A particle in a polyiamond of 36 triangles

·· ·· ▲A ·· ▲B ·· ▲C ▼D ▲E ··
·· ▲F ▼G ▲H ▼I ▲J ▼K ▲L ·· ··
▲M ▼N ▲O ▼P ▲Q ▼R ▲S ▼T ▲U ▼V
▼W ▲X ▼Y ▲Z ▼a ▲b ▼c ▲d ▼e ··
·· ▼f ·· ▼g ·· ▼h ▲i ▼j ·· ··

These equilateral triangles of side 1 are joined along their common edges. Bound the lowest eigenvalue λ₁ of the continuum −∇² with hard walls. Then enclose the next levels.

Bounds are rounded outwards (lower ones down, upper ones up), and the tabulated levels μ are rounded down. Gaps and ratios come from the printed bounds.

The area is 9√3, so Faber–Krahn gives λ₁ ≥ 1.165. Along the three lattice directions, chord lengths ℓ are at most (5, 5, 5) in Q and a; (5, 5, 4) in P and R; (5, 4, 4) in H and J. Each chord costs at least π²/ℓ², |∇ψ|² is 2/3 of the three squared derivatives' sum, and no triangle, listed or not, has a smaller Σ1/ℓ² than the first, so λ₁ ≥ (2π²/3)(1/25 + 1/25 + 1/25) ≥ 0.7895.

Crouzeix–Raviart functions are linear on each triangle and match only at edge midpoints. Their lowest level μ obeys μu = 16u − 4s, where s sums u over the other edges of an edge's two triangles. By Collatz–Wielandt, the largest s/u for any positive u on the 43 inner edges bounds μ from below:

edge | u | s | s/u ≤
AG | 20 | 26 + 47 = 73 | 3.650
BI | 31 | 56 + 58 = 114 | 3.678
CD | 8 | 25 + 3 = 28 | 3.500
CK | 25 | 8 + 51 + 30 = 89 | 3.560
DE | 3 | 8 | 2.667
FG | 26 | 20 + 27 + 47 = 94 | 3.616
FN | 27 | 26 + 24 + 49 = 99 | 3.667
GH | 47 | 20 + 26 + 56 + 70 = 172 | 3.660
HI | 56 | 31 + 47 + 70 + 58 = 206 | 3.679
HP | 70 | 47 + 56 + 71 + 84 = 258 | 3.686
IJ | 58 | 31 + 56 + 51 + 74 = 212 | 3.656
JK | 51 | 25 + 58 + 74 + 30 = 187 | 3.667
JR | 74 | 58 + 51 + 86 + 77 = 272 | 3.676
KL | 30 | 25 + 51 + 33 = 109 | 3.634
LT | 33 | 30 + 57 + 34 = 121 | 3.667
MN | 24 | 27 + 12 + 49 = 88 | 3.667
MW | 12 | 24 + 19 = 43 | 3.584
NO | 49 | 27 + 24 + 71 + 58 = 180 | 3.674
OP | 71 | 70 + 49 + 58 + 84 = 261 | 3.677
OY | 58 | 49 + 71 + 40 + 53 = 213 | 3.673
PQ | 84 | 70 + 71 + 86 + 81 = 308 | 3.667
QR | 86 | 74 + 84 + 81 + 77 = 316 | 3.675
Qa | 81 | 84 + 86 + 63 + 65 = 298 | 3.680
RS | 77 | 74 + 86 + 57 + 65 = 282 | 3.663
ST | 57 | 33 + 77 + 65 + 34 = 209 | 3.667
Sc | 65 | 77 + 57 + 58 + 46 = 238 | 3.662
TU | 34 | 33 + 57 + 15 + 20 = 125 | 3.677
UV | 15 | 34 + 20 = 54 | 3.600
Ue | 20 | 34 + 15 + 24 = 73 | 3.650
WX | 19 | 12 + 40 + 17 = 69 | 3.632
XY | 40 | 58 + 19 + 17 + 53 = 147 | 3.675
Xf | 17 | 19 + 40 = 59 | 3.471
YZ | 53 | 58 + 40 + 63 + 32 = 193 | 3.642
Za | 63 | 81 + 53 + 32 + 65 = 231 | 3.667
Zg | 32 | 53 + 63 = 116 | 3.625
ab | 65 | 81 + 63 + 58 + 37 = 239 | 3.677
bc | 58 | 65 + 65 + 37 + 46 = 213 | 3.673
bh | 37 | 65 + 58 + 13 = 136 | 3.676
cd | 46 | 65 + 58 + 24 + 22 = 169 | 3.674
de | 24 | 20 + 46 + 22 = 88 | 3.667
dj | 22 | 46 + 24 + 10 = 80 | 3.637
hi | 13 | 37 + 10 = 47 | 3.616
ij | 10 | 22 + 13 = 35 | 3.500

So μ ≥ 16 − 4×129/35 = 44/35, from HP. Liu's bound 1/λ₁ ≤ 1/μ + (0.1893h)² allows for what such functions miss on triangles of side h. With h = 1 it gives λ₁ ≥ 1.202. From above, take a continuous piecewise linear ψ with these values on the lattice with h = 1/2, where dots lie on the wall:

             ·       ·       ·   ·   ·
           ·   ·   ·   ·   ·   1   0   ·
         ·   2   ·   4   ·   3   ·   ·   ·
       ·   5   8  10  10   9   6   ·
     ·   6  11  15  16  16  13   7   ·   ·   ·
   ·   5  10  15  18  19  17  13   7   2   ·
 ·   3   7  12  15  17  18  15  11   5   ·
   ·   3   6   9  11  12  13  11   6   ·
     ·   2   ·   4   ·   7   8   5   ·
       ·   ·   ·   ·   ·   3   3   ·
         ·       ·       ·   ·   ·

With Σψ² = 5398 and Σψψ′ = 14487 over neighbouring pairs, λ₁ ≤ 32(16194 − 14487)/(16194 + 14487) ≤ 1.781. On finer meshes, the same two methods give:

h | edges | μ | lower | upper | gap/upper | time
1/2 | 194 | 1.494 | 1.474 | 1.771 | 17% | 10 ms
1/4 | 820 | 1.5637 | 1.558 | 1.672 | 6.8% | 20 ms
1/8 | 3368 | 1.5926 | 1.591 | 1.637 | 2.8% | 50 ms
1/16 | 13648 | 1.6047 | 1.604 | 1.624 | 1.2% | 1.0 s (also bounding λ₂ to λ₉)

The finest mesh also proves λ₂ ≥ ρ = 3.11. For a normalized trial state u of energy Λ < ρ and a field σ with div σ = −Λu, let η² = ∫|σ − ∇u|². Lehmann–Goerisch gives 1/λ₁ ≤ 1/Λ + ρη²/(Λ²(ρ − Λ)).

degree | triangles | η² | lower | upper Λ | gap/upper | time
2 | 144 | 0.0361 | 1.565 | 1.6388 | 4.5% | 20 ms
4 | 144 | 0.0095 | 1.600 | 1.620 | 1.2% | 20 ms
2 | 280, graded | 0.0047 | 1.6081 | 1.6179 | 0.61% | 20 ms
4 | 416, graded | 4.4×10⁻⁵ | 1.613736 | 1.6138282 | 0.0057% | 50 ms

With λ₆ ≥ 8.18 and five trial states of degree 4, the matrix form of the same bound gives:

level | Liu, h = 1/16 | lower | upper | upper over λ₁'s
2 | 3.117 | 3.12531 | 3.12541 | 1.94
3 | 4.608 | 4.63819 | 4.63885 | 2.87
4 | 5.832 | 5.85173 | 5.85216 | 3.63
5 | 6.333 | 6.3639 | 6.3651 | 3.94